Three-photon Rabi model with a Kerr term: can a converged truncation be trusted?

A doublet (σz = ±1, σ₊ = σ₋† = |↑⟩⟨↓|) couples to an untruncated oscillator a. In units of a's quantum,
H = a†a + 1.5σz + 0.0096a†²a² + 0.08(a³ + a†³)(σ₊ + σ₋).
Among the states that H connects to |0,↓⟩ (no quanta), the lowest level seems to settle when a few are kept. Is that plateau the sector's ground energy?

Bounds are rounded outwards (lower ones down, upper ones up). Gaps and percentages come from the printed numbers, and the percentage for the plateau is rounded up.

a³σ₊ annihilates |0,↓⟩, and a†³σ₊ and a†³σ₋ alternately generate |0,↓⟩, |3,↑⟩, |6,↓⟩, |9,↑⟩, |12,↓⟩, …. In this chain d(n) = ⟨n|H|n⟩ and β(n) = ⟨n−1|H|n⟩², counting sites from 0.
|6j,↓⟩: d(2j) = 6j − 1.5 + 0.0096(6j)(6j−1) = 0.3456j² + 5.9424j − 1.5, β(2j) = 0.0064(6j)(6j−1)(6j−2).
|6j+3,↑⟩: d(2j+1) = (6j+3) + 1.5 + 0.0096(6j+3)(6j+2) = 0.3456j² + 6.288j + 4.5576, β(2j+1) = 0.0064(6j+3)(6j+2)(6j+1).
Thus d = −1.5, 4.5576, 4.788, 11.1912, 11.7672, 18.516, 19.4376, 26.532, … and β = 0, 0.0384, 0.768, 3.2256, 8.448, 17.472, 31.3344, 51.072, ….

Cut after sites 1, 2, 3, 4, 6 and 8, the chain gives the upper bounds −1.50633252, −1.50646241, −1.50646799, −1.50646830, −1.50646832 and −1.50646832.

Further along, a flat wave of alternating sign has about this energy:
n | (d(n) + d(n+1))/2 | β(n+1) | β(n+2) | mean d minus both √β
2 | 7.9896 | 3.2256 | 8.448 | 3.29
4 | 15.1416 | 17.472 | 31.3344 | 5.36
10 | 40.7448 | 209.5104 | 274.176 | 9.71
20 | 97.2408 | 1524.9024 | 1757.184 | 16.3
40 | 262.0728 | 11620.6464 | 12499.2 | 42.5
100 | 1171.2888 | 176277.1584 | 181582.848 | 325
200 | 4069.0488 | 1396266.2784 | 1417244.928 | 1697
400 | 15048.5688 | 11114580.5184 | 11198009.088 | 8368

For any weight q > 0, a link can lower the energy by at most qψ(n)² + (β/q)ψ(n−1)², by a completed square. So H ≥ diag R, with R(n) = d(n) − q(n) − β(n+1)/q(n+1) and q(0) = 0. The weights q(2j) = 0.008(6j)(6j−1) and q(2j+1) = 0.008(6j+3)(6j+2) give
R(2j) = 0.3456j² + 5.9424j − 1.5 − 0.008(6j)(6j−1) − 0.8(6j+1) = 0.0576j² + 1.1904j − 2.3,
R(2j+1) = 0.3456j² + 6.288j + 4.5576 − 0.008(6j+3)(6j+2) − 0.8(6j+4) = 0.0576j² + 1.248j + 1.3096.
So the lowest energy is E ≥ R(0) = −2.3.

Now keep up to 6 sites exact. Beyond site 5, R(n) ≥ R(6) = 1.7896 ≥ x = −1.50648, so there the pivots of H − x, eliminated inwards by p(n) = d(n) − x − β(n+1)/p(n+1), are at least q(n). From q(6) = 2.448, rounding down:
p(5): 20.02248 − 31.3344/2.448 → 7.22248
p(4): 13.27368 − 17.472/7.22248 → 10.85456
p(3): 12.69768 − 8.448/10.85456 → 11.91938
p(2): 6.29448 − 3.2256/11.91938 → 6.02386
p(1): 6.06408 − 0.768/6.02386 → 5.93658
p(0): 0.00648 − 0.0384/5.93658 → 0.00001
All are positive, so E ≥ −1.50648. Each row below is a separate certificate, whose pivots keep more digits than the worked ones. With S = d(0) − E ≈ 0.00647:
last site kept | lower (pivots) | upper (chain cut there) | gap/S | time
1 | −1.5134 | −1.5063 | 1.1 | 6 ms
2 | −1.5078 | −1.5064 | 0.22 | 5 ms
3 | −1.506479 | −1.506467 | 0.0019 | 5 ms
4 | −1.5064698 | −1.5064683 | 2.3e-4 | 5 ms
5 | −1.506468376 | −1.506468325 | 7.9e-6 | 6 ms

So the plateau is the lowest level, to within 0.0009% of S. The last trial state peaks on site 0, |0,↓⟩, with ⟨a†a⟩ ≈ 0.00341 and ⟨σz⟩ ≈ −0.998 (uncertified). The first bound is short by 12265% of S.